Bounds on the spin states of a linear bridge between two e_g¹ ions

The cluster has five orbitals and four electrons, with model parameters in eV:
- ions A and B: orbitals z² and x²−y² at ε = 0, with x²−y² raised by 0.3; U = 8, J = 1
- ligand L: orbital z at ε = 0; no interaction
Each atom has Σ εᵢnᵢ + U Σ nᵢ↑nᵢ↓, plus Kanamori's (U − 5J/2)nᵢnⱼ − 2J Sᵢ·Sⱼ + J(c†ᵢ↑c†ᵢ↓cⱼ↓cⱼ↑ + h.c.) for each pair of its orbitals. The hopping −t Σσ (c†ᵢσ cⱼσ + h.c.) has t = 1.2 for A(z²)–L(z) and B(z²)–L(z).

E(S) is this finite model's lowest energy with total spin S. Which spin is lowest, and how much of the Hilbert space does a proof need?

Bounds are rounded outwards (lower ones down, upper ones up, after a tiny safety margin that can shift even round values). Unless stated otherwise, differences and percentages come from the printed numbers, and those marked ≤ are rounded up.

Write n(s) for an atom with n electrons and spin s. The atomic multiplets used below are
- A and B: 0(0) at 0; 1(1/2) at 0 and 0.3; 2(1) at 5.3; 2(0) at 7.256, 7.3 and 9.344; 3(1/2) at 19.3
- L: 0 for any filling

Sort the states of spin S into classes by the multiplet on each atom, merging classes that differ by a symmetry of the bond pattern. If a state's parts have lengths xₖ, then ⟨H⟩ ≥ Σ fₖxₖ² − 2Σ τₖₗxₖxₗ, where fₖ is class k's atomic energy and τₖₗ, for l < k, is the norm of the hopping between two classes. So this comparison matrix's lowest eigenvalue bounds E(S) from below. H also conserves the parity of the electron count in each of {A(z²), L(z), B(z²)}, A(x²−y²) and B(x²−y²), so each parity sector can have its own matrix, and E(S) is at least the least of their bounds. Numerically a lowest state lies in (even, even, even) for S = 0 and (odd, even, odd) for S = 1. There the matrix has 11 classes for S = 0 and 11 classes for S = 1, of which the table lists the main ones.

class | A L B | f | τ to earlier rows, S = 0 | τ to earlier rows, S = 1 | x² at the bound, S = 1 | true weight
1 | 1(1/2) 2(0) 1(1/2) | 0 | – | no such state | – | –
2 | 1(1/2) 2(0) 1(1/2) | 0.3 | no such state | – | 0.877 | 0.894
3 | 2(1) 1(1/2) 1(1/2) | 5.3 | no such state | 1.47 to 2 | 0.082 | 0.071
4 | 2(1) 2(0) 0(0) | 5.3 | no such state | 1.70 to 3 | 0.008 | 0.003
5 | 2(0) 1(1/2) 1(1/2) | 7.256 | 1.36 to 1 | no such state | – | –
6 | 2(0) 2(0) 0(0) | 7.256 | 1.70 to 5 | no such state | – | –
7 | 2(0) 1(1/2) 1(1/2) | 7.3 | no such state | 0.849 to 2 | 0.011 | 0.011
8 | 2(0) 1(1/2) 1(1/2) | 7.556 | no such state | 0.963 to 2 | 0.014 | 0.014
9 | 2(0) 1(1/2) 1(1/2) | 9.344 | 1.01 to 1 | no such state | – | –
10 | 2(0) 1(1/2) 1(1/2) | 9.644 | no such state | 0.716 to 2 | 0.005 | 0.005
11 | 2(1) 0(0) 2(0) | 12.556 | no such state | 1.36 to 3, 1.20 to 8 | 0.002 | 0.0008
12 | 2(0) 0(0) 2(0) | 14.512 | 1.93 to 5 | no such state | – | –
13 | 2(1) 0(0) 2(0) | 14.644 | no such state | 1.01 to 3, 1.20 to 10 | 0.0006 | 0.0003
14 | 3(1/2) 0(0) 1(1/2) | 19.3 | no such state | 1.47 to 3, 0.849 to 7 | 0.0007 | 0.0006
the rest | … | … | … | … | 0.0001 | 0.00002

With their entries unrounded, the whole matrices' lowest eigenvalues are at least −0.3850 and −0.4235. Next, keep all states below a cut in f. Alone they give an upper bound. Keeping their coupling to the rest, whose own block is replaced by floors from its comparison matrix, gives a lower bound. For S = 1 the cuts keep 4, 14, 26 and 33 of 45 states. The last row is a verified diagonalization, and the others took 0.3 s in all.

method | E(0) | E(1)
classes by charge alone | ≥ −1.0707 | ≥ −1.0677
classes by multiplet | ≥ −0.3850 | ≥ −0.4235
classes by multiplet and parity | ≥ −0.3850 | ≥ −0.4235
cut at 1 eV | [−0.385, 0.001] | [−0.424, 0.001]
cut at 6 eV | [−0.385, −0.151] | [−0.408, −0.151]
cut at 10 eV | [−0.3817, −0.3649] | [−0.3831, −0.3568]
cut at 16 eV | [−0.3817, −0.3736] | [−0.3831, −0.3710]
all states | [−0.38170, −0.38169] | [−0.38299, −0.38298]

For S = 1 the multiplet bound in the sector shown misses the last row's upper end by 0.04052 eV, or 11% of |E(1)|, which measures the gain from hopping. Making the true state's couplings between classes all negative accounts for 3% of the unrounded slack; that part is interference around loops of classes. The ground state is a triplet, as the same diagonalization puts the spins not shown at or above 5.078 eV, and the singlet is 1.28 to 1.30 meV higher. Given its upper bound, the rows down to the cut at 10 eV already exclude the other spin shown.

With every hopping scaled, the bound by multiplet and parity and a numerical eigenvector give these brackets.

factor | E(0) | E(1) | width/|E(1)|
0.25 | [−0.02292, −0.02290] | [−0.02278, −0.02276] | ≤0.09%
0.5 | [−0.09260, −0.09241] | [−0.09046, −0.09028] | 0.20%
1.5 | [−1.37720, −1.37719] | [−1.457, −1.373] | 6.1%
2 | [−2.58281, −2.58280] | [−2.752, −2.576] | 6.8%